Ising model on the close-packed bilayer, with J₁, J₁′, J₂, J₃, J₃′ and J₄

The infinite close-packed bilayer consists of the integer points (x, y, z) with z = 0 or 1 and x − y ≡ z mod 3, with metric R² = x² + xy + y² + 2z². Each site has a spin σ = ±1, and H = Σ J σᵢσⱼ, counting each pair once, with couplings labelled by symmetry class.

class | R² | example | pairs per site
1 | 3 | (0,0,0) to (1,1,0), Δz = 0 | 3
1′ | 3 | (0,0,0) to (1,0,1), Δz = ±1 | 3/2
2 | 6 | (0,0,0) to (0,2,1) | 3/2
3 | 9 | (0,0,0) to (3,0,0), Δz = 0 | 3
3′ | 9 | (0,0,0) to (2,1,1), Δz = ±1 | 3
4 | 12 | (0,0,0) to (2,2,0) | 3

Bound the ground-state energy per site, E₀, for (J₁, J₁′, J₂, J₃, J₃′, J₄) = (3, −1, 1, 1, 1, 1), (−10, 5, −6, 4, −3, 3), (3, −1, 2, 2, 1, 1), (4, −3, 1, 2, −1, 2) and (3, 3, 1, 1, −1, 1).

With spatial averages C = ⟨σᵢσⱼ⟩, the energy per site is E = 3J₁C₁ + (3/2)J₁′C₁′ + (3/2)J₂C₂ + 3J₃C₃ + 3J₃′C₃′ + 3J₄C₄. An inequality that holds in every state of a small cluster can be averaged over all the cluster's symmetry images. That makes it a linear constraint on these moments in any configuration, periodic or not. Below, a, b, c, … are the values on a cluster's sites, in order, and brackets give the classes of their pairs. Each step adds a constraint that the last optimum violates, and minimizes E again. The steps were picked from a wider search, with the final certificate known.

For (3, −1, 1, 1, 1, 1), E = 9C₁ − (3/2)C₁′ + (3/2)C₂ + 3C₃ + 3C₃′ + 3C₄. Term by term, E ≥ −21 at the moments (C₁, C₁′, C₂, C₃, C₃′, C₄) = (−1, 1, −1, −1, −1, −1).
On the equilateral triangle a (0,0,0), b (1,1,0), c (−1,2,0) [all pairs in class 1], ⟨(a+b+c)²⟩ = 3 + 6C₁ ≥ 1, as the sum is odd, so L₁ = 1 + 3C₁ ≥ 0. It was −2 at the last optimum; now linear programming gives E ≥ −15 at (−1/3, 1, −1, −1, −1, −1).
On the equilateral triangle a (0,0,0), b (2,2,0), c (−2,4,0) [all pairs in class 4], (a+b+c)² ≥ 1 gives L₂ = 1 + 3C₄ ≥ 0. It was −2; now E ≥ −13 at (−1/3, 1, −1, −1, −1, −1/3).
On (0,0,0), (3,0,0), (0,3,0) [all pairs in class 3], (a+b+c)² ≥ 1 gives L₃ = 1 + 3C₃ ≥ 0. It was −2; now E ≥ −11 at (−1/3, 1, −1, −1/3, −1, −1/3).
On (0,0,0), (−1,2,0), (2,1,1) [ab in class 1; ac, bc in 3′], (a+b+c)² ≥ 1 gives L₄ = 1 + C₁ + 2C₃′ ≥ 0. It was −4/3; now E ≥ −9 at (−1/3, 1, −1, −1/3, −1/3, −1/3).
On (0,0,0), (2,2,0), (0,2,1) [ac, bc in 2; ab in 4], (a+b+c)² ≥ 1 gives L₅ = 1 + 2C₂ + C₄ ≥ 0. It was −4/3; now E ≥ −8 at (−1/3, 1, −1/3, −1/3, −1/3, −1/3).
On (0,0,0), (1,1,0), (1,0,1) [ab in 1; ac, bc in 1′], (a+b−c)² ≥ 1 gives L₆ = 1 + C₁ − 2C₁′ ≥ 0. It was −4/3; now E ≥ −7 at (−1/3, 1/3, −1/3, −1/3, −1/3, −1/3).
On a (2,−1,0), b (0,0,0), c (3,0,0), d (2,2,0), e (0,2,1) [ab, ac, cd in 1; be, de in 2; ad, bc in 3; ae, ce in 3′; bd in 4], ⟨(a+b+c+d+e)²⟩ = 5 + 6C₁ + 4C₂ + 4C₃ + 4C₃′ + 2C₄ ≥ 1, so L₇ = 2 + 3C₁ + 2C₂ + 2C₃ + 2C₃′ + C₄ ≥ 0. It was −4/3; now E ≥ −6 at (−1/3, 1/3, 1/3, −1/3, −1/3, −1/3).
On a (2,−1,0), b (0,0,0), c (3,0,0), d (1,1,0), e (1,0,1) [ab, ac, ad, bd, cd in 1; ae, be, de in 1′; ce in 2; bc in 3], ⟨(a+b+c+d−e)²⟩ = 5 + 10C₁ − 6C₁′ − 2C₂ + 2C₃ ≥ 1, so L₈ = 2 + 5C₁ − 3C₁′ − C₂ + C₃ ≥ 0. It was −4/3; now E ≥ −16/3 at (−1/3, −1/9, 1/3, −1/3, −1/3, −1/3).
On a (2,−1,0), b (0,0,0), c (−2,1,0), d (0,3,0), e (0,2,1) [ab, bc in 1; de in 1′; be in 2; bd in 3; ae, ce in 3′; ac, ad, cd in 4], ⟨(a+b+c+d+e)²⟩ = 5 + 4C₁ + 2C₁′ + 2C₂ + 2C₃ + 4C₃′ + 6C₄ ≥ 1, so L₉ = 2 + 2C₁ + C₁′ + C₂ + C₃ + 2C₃′ + 3C₄ ≥ 0. It was −4/9; now E ≥ −5 at (−1/3, 1/3, −1/3, 1/3, −1/3, −1/3).
The certificate is E + 5 = (1/2)L₁ + (3/4)L₇ + (3/4)L₈ + (3/4)L₉, in which no term is negative. From above, a search of periodic cells suggests σ = −1 only where y ≡ 0, 1 mod 4 (8-site cell). Per cell 16 of 24, 4 of 12, 8 of 12, 8 of 24, 16 of 24 and 16 of 24 pairs are antiparallel, which matches the optimum, so E₀ = −5.
Relative to the ordering energy (a uniformly random configuration’s energy minus this one’s), 5, the gap went 320%, 200%, 160%, 120%, 80%, 60%, 40%, 20%, 6.7%, 0, and dropping one constraint reopens it to 20% (L₁), 20% (L₇), 20% (L₈) or 6.7% (L₉). For general couplings the multipliers are (2J₁ + 2J₂ − 6J₃ − J₃′)/2 on L₁, (7J₂ + 4J₄ − 5J₁′ − 16J₃)/4 on L₂, (3J₂ + 6J₃′ − 3J₁′ − 12J₃)/4 on L₄, (6J₂ − 3J₁′ − 6J₃)/4 on L₇, (6J₃ − 3J₂)/4 on L₈ and (6J₁′ − 9J₂ + 18J₃)/4 on L₉. Varying J₃ alone, the proof holds for 5/6 ≤ J₃ ≤ 1.

For (−10, 5, −6, 4, −3, 3), E = −30C₁ + (15/2)C₁′ − 9C₂ + 12C₃ − 9C₃′ + 9C₄. With L₁ to L₉, E ≥ −125/2 at (1, −1, 1, −1/3, 1, −1/3).
On (0,0,0), (3,0,0), (1,1,0) [ac, bc in 1; ab in 3], (a+b−c)² ≥ 1 gives L₁₀ = 1 − 2C₁ + C₃ ≥ 0. It was −4/3; now E ≥ −93/2 at (1, −1, 1, 1, 1, −1/3).
On (0,0,0), (1,1,0), (0,−1,1) [ab in 1; ac in 1′; bc in 3′], (a−b+c)² ≥ 1 gives L₁₁ = 1 − C₁ + C₁′ − C₃′ ≥ 0. It was −2; now E ≥ −65/2 at (1/3, 1/3, 1, −1/3, 1, −1/3).
On the sites of L₅, (a+b−c)² ≥ 1 gives L₁₂ = 1 − 2C₂ + C₄ ≥ 0. It was −4/3; now E ≥ −53/2 at (1/3, 1/3, 1/3, −1/3, 1, −1/3).
On (−2,1,0), (0,3,0), (1,0,1) [ac, bc in 3′; ab in 4], (a+b−c)² ≥ 1 gives L₁₃ = 1 − 2C₃′ + C₄ ≥ 0. It was −4/3; now E ≥ −51/2 at (1/3, −1/3, 1/3, −1/3, 1/3, −1/3).
On a (1,−2,0), b (0,0,0), c (3,0,0), d (−1,2,0), e (1,0,1) [ab, bd in 1; be in 1′; ae, ce, de in 2; bc in 3; ac, ad, cd in 4], ⟨(a−b+c+d−e)²⟩ = 5 − 4C₁ + 2C₁′ − 6C₂ − 2C₃ + 6C₄ ≥ 1, so L₁₄ = 2 − 2C₁ + C₁′ − 3C₂ − C₃ + 3C₄ ≥ 0. It was −2/3; now E ≥ −97/4 at (1/3, −1/6, 1/2, −1/3, 1/2, 0).
On a (0,0,0), b (3,0,0), c (1,1,0), d (0,3,0), e (1,0,1) [ac, bc, cd in 1; ae, ce in 1′; be in 2; ab, ad, bd in 3; de in 3′], ⟨(a+b−c+d−e)²⟩ = 5 − 6C₁ − 2C₂ + 6C₃ − 2C₃′ ≥ 1, so L₁₅ = 2 − 3C₁ − C₂ + 3C₃ − C₃′ ≥ 0. It was −1; now E ≥ −67/3 at (4/9, −2/9, 0, −1/9, 1/3, −1/3).
On (0,0,0), (1,1,0), (2,2,0) [ab, bc in 1; ac in 4], (a−b+c)² ≥ 1 gives L₁₆ = 1 − 2C₁ + C₄ ≥ 0. It was −2/9; now E ≥ −22 at (1/3, −2/3, 0, −1/3, 0, −1/3).
The certificate is E + 22 = (5/8)L₂ + (15/4)L₁₀ + (45/8)L₁₁ + (15/8)L₁₄ + (27/8)L₁₅ + (3/2)L₁₆. Take σ = −1 only where x − y + z ≡ 0, 1 mod 4 (8-site cell). Per cell 8 of 24, 10 of 12, 6 of 12, 16 of 24, 12 of 24 and 16 of 24 pairs are antiparallel, which matches the optimum, so E₀ = −22.
Relative to the ordering energy, 22, the gap went 184%, 111%, 48%, 20%, 16%, 10%, 1.5%, 0, and dropping one constraint reopens it to 2.3% (L₁₀), 34% (L₁₁), 11% (L₁₄), 10% (L₁₅) or 1.5% (L₁₆). Dropping just L₂ costs nothing. As C₁ = 1/3 + (1/6)L₂ − (1/2)L₁₆, any configuration within ε of E₀ has 1/3 − (1/3)ε ≤ C₁ ≤ 1/3 + (4/15)ε.

For (3, −1, 2, 2, 1, 1), E = 9C₁ − (3/2)C₁′ + 3C₂ + 6C₃ + 3C₃′ + 3C₄. With L₁ to L₁₆, E ≥ −37/6 at (−1/3, 1/9, −1/3, −1/3, 1/3, −1/3).
On the centred hexagon a (2,−1,0), b (0,0,0), c (3,0,0), d (1,1,0), e (−1,2,0), f (2,2,0), g (0,3,0) [ab, ac, ad, bd, be, cd, cf, de, df, dg, eg, fg in 1; ae, af, bc, bg, cg, ef in 3; ag, bf, ce in 4], ⟨(a+b+c+d+e+f+g)²⟩ = 7 + 24C₁ + 12C₃ + 6C₄ ≥ 1, so L₁₇ = 1 + 4C₁ + 2C₃ + C₄ ≥ 0. It was −4/3; now E ≥ −21/4 at (0, 1/2, −1/3, −1/3, −1/6, −1/3).
The certificate is E + 21/4 = (3/16)L₂ + (3/8)L₃ + (3/4)L₆ + (3/2)L₇ + (15/16)L₁₇. Take σ = −1 only where 4x + y + z ≡ 0, 1, 3, 6 mod 8 (16-site cell). Per cell 24 of 48, 6 of 24, 14 of 24, 32 of 48, 32 of 48 and 32 of 48 pairs are antiparallel, and the moments are (0, 1/2, −1/6, −1/3, −1/3, −1/3), so E₀ = −21/4.
Relative to the ordering energy, 21/4, the gap went 17%, 0, and dropping one constraint reopens it to 2.0% (L₂), 6.8% (L₃), 4.8% (L₆), 24% (L₇) or 17% (L₁₇). The simpler choice of σ = −1 only where y ≡ 0, 1 mod 4 (8-site cell) has moments (−1/3, 1/3, −1/3, 1/3, −1/3, −1/3), so the certificate's nonzero term is L₃ = 2, and it lies (3/8)·2 = 3/4 above the lower bound.

For (4, −3, 1, 2, −1, 2), E = 12C₁ − (9/2)C₁′ + (3/2)C₂ + 6C₃ − 3C₃′ + 6C₄. With L₁ to L₁₇, E ≥ −31/4 at (0, 1/2, −1/3, −1/3, 1/3, −1/3).
On a (2,−1,0), b (0,0,0), c (2,2,0), d (1,0,1), e (0,2,1) [ab, de in 1; ad, bd in 1′; be, ce in 2; ac in 3; ae, cd in 3′; bc in 4], ⟨(a+b+c−d+e)²⟩ = 5 − 4C₁′ + 4C₂ + 2C₃ + 2C₄ ≥ 1, so L₁₈ = 2 − 2C₁′ + 2C₂ + C₃ + C₄ ≥ 0. It was −1/3; now E ≥ −15/2 at (−1/9, 4/9, −1/3, −1/9, 1/3, −1/3).
On a (2,−1,0), b (0,0,0), c (−2,1,0), d (1,1,0), e (0,3,0), f (1,0,1), g (0,2,1) [ab, ad, bc, bd, de, fg in 1; af, bf, df, dg, eg in 1′; bg in 2; be, cd in 3; ag, cf, cg, ef in 3′; ac, ae, ce in 4], ⟨(a+b+c+d+e−f−g)²⟩ = 7 + 12C₁ − 10C₁′ − 2C₂ + 4C₃ − 8C₃′ + 6C₄ ≥ 1, so L₁₉ = 3 + 6C₁ − 5C₁′ − C₂ + 2C₃ − 4C₃′ + 3C₄ ≥ 0. It was −19/9; now E ≥ −6 at (0, 1/3, −1/3, −1/3, 0, −1/3).
The certificate is E + 6 = (1/4)L₂ + (1/8)L₃ + (3/4)L₅ + (15/8)L₁₇ + (3/8)L₁₈ + (3/4)L₁₉. Take σ = −1 only where 4x + y + 4z ≡ 0, 1, 2, 3 mod 8 (16-site cell). Per cell 24 of 48, 8 of 24, 16 of 24, 32 of 48, 24 of 48 and 32 of 48 pairs are antiparallel, which matches the optimum, so E₀ = −6.
Relative to the ordering energy, 6, the gap went 29%, 25%, 0, and dropping one constraint reopens it to 2.8% (L₂), 1.6% (L₃), 11% (L₅), 33% (L₁₇), 1.7% (L₁₈) or 25% (L₁₉). For general couplings the multipliers are (2J₃′ + 4J₄ − J₁ − J₂)/4 on L₂, (2J₁′ + 8J₃ − 4J₁ − 7J₃′)/8 on L₃, (3J₁′ + 3J₂ − 9J₃′)/4 on L₅, (6J₁ + 9J₃′)/8 on L₁₇, (15J₃′ − 6J₁′)/8 on L₁₈ and −3J₃′/4 on L₁₉. Varying J₃′ alone, the proof holds for −6/5 ≤ J₃′ ≤ −6/7.

For (3, 3, 1, 1, −1, 1), E = 9C₁ + (9/2)C₁′ + (3/2)C₂ + 3C₃ − 3C₃′ + 3C₄. With L₁ to L₁₉, E ≥ −9 at (−1/3, −1, −1/3, 1/3, 1/3, −1/3).
On the sites of L₆, (a+b+c)² ≥ 1 gives L₂₀ = 1 + C₁ + 2C₁′ ≥ 0. It was −4/3; now E ≥ −7 at (−1/3, −1/3, −1, −1/3, 1, 1).
On a (1,−2,0), b (2,−1,0), c (0,0,0), d (3,0,0), e (1,1,0), f (−1,2,0), g (1,0,1) [ab, ac, bc, bd, be, ce, cf, de, ef in 1; bg, cg, eg in 1′; ag, dg, fg in 2; ae, bf, cd in 3; ad, af, df in 4], ⟨(a+b+c+d+e+f+g)²⟩ = 7 + 18C₁ + 6C₁′ + 6C₂ + 6C₃ + 6C₄ ≥ 1, so L₂₁ = 1 + 3C₁ + C₁′ + C₂ + C₃ + C₄ ≥ 0. It was −2/3; now E ≥ −6 at (−1/3, −1/3, −1/3, −1/3, 1, 1).
On the sites of L₄, (a+b−c)² ≥ 1 gives L₂₂ = 1 + C₁ − 2C₃′ ≥ 0. It was −4/3; now E ≥ −26/5 at (−1/15, −7/15, 1/15, −1/3, 7/15, −1/15).
On a (2,−1,0), b (0,0,0), c (3,0,0), d (1,0,1), e (0,2,1) [ab, ac, de in 1; ad, bd in 1′; be, cd in 2; bc in 3; ae, ce in 3′], ⟨(a+b+c+d−e)²⟩ = 5 + 2C₁ + 4C₁′ + 2C₃ − 4C₃′ ≥ 1, so L₂₃ = 2 + C₁ + 2C₁′ + C₃ − 2C₃′ ≥ 0. It was −4/15; now E ≥ −36/7 at (−1/7, −3/7, 1/7, −1/7, 3/7, −1/7).
The certificate is E + 36/7 = (6/7)L₁₃ + (9/14)L₁₇ + (9/7)L₂₀ + (3/2)L₂₁ + (3/7)L₂₂ + (3/14)L₂₃. Take σ = −1 only where 4x − y ≡ 0, 1, 7, 9, 12, 15, 19 mod 21 (14-site cell). Per cell 24 of 42, 15 of 21, 9 of 21, 24 of 42, 12 of 42 and 24 of 42 pairs are antiparallel, which matches the optimum, so E₀ = −36/7.
Relative to the ordering energy, 36/7, the gap went 75%, 36%, 17%, 1.1%, 0, and dropping one constraint reopens it to 3.7% (L₁₃), 5.0% (L₁₇), 10% (L₂₀), 17% (L₂₁), 3.7% (L₂₂) or 1.1% (L₂₃). The simpler choice of σ = −1 only where y + 2z ≡ 0, 1 mod 4 (8-site cell) has moments (−1/3, −1/3, 1/3, 1/3, 1/3, −1/3), so the certificate's nonzero term is L₂₃ = 2/3, and it lies (3/14)·(2/3) = 1/7 above the lower bound.

The searches whose results were kept took 1 s.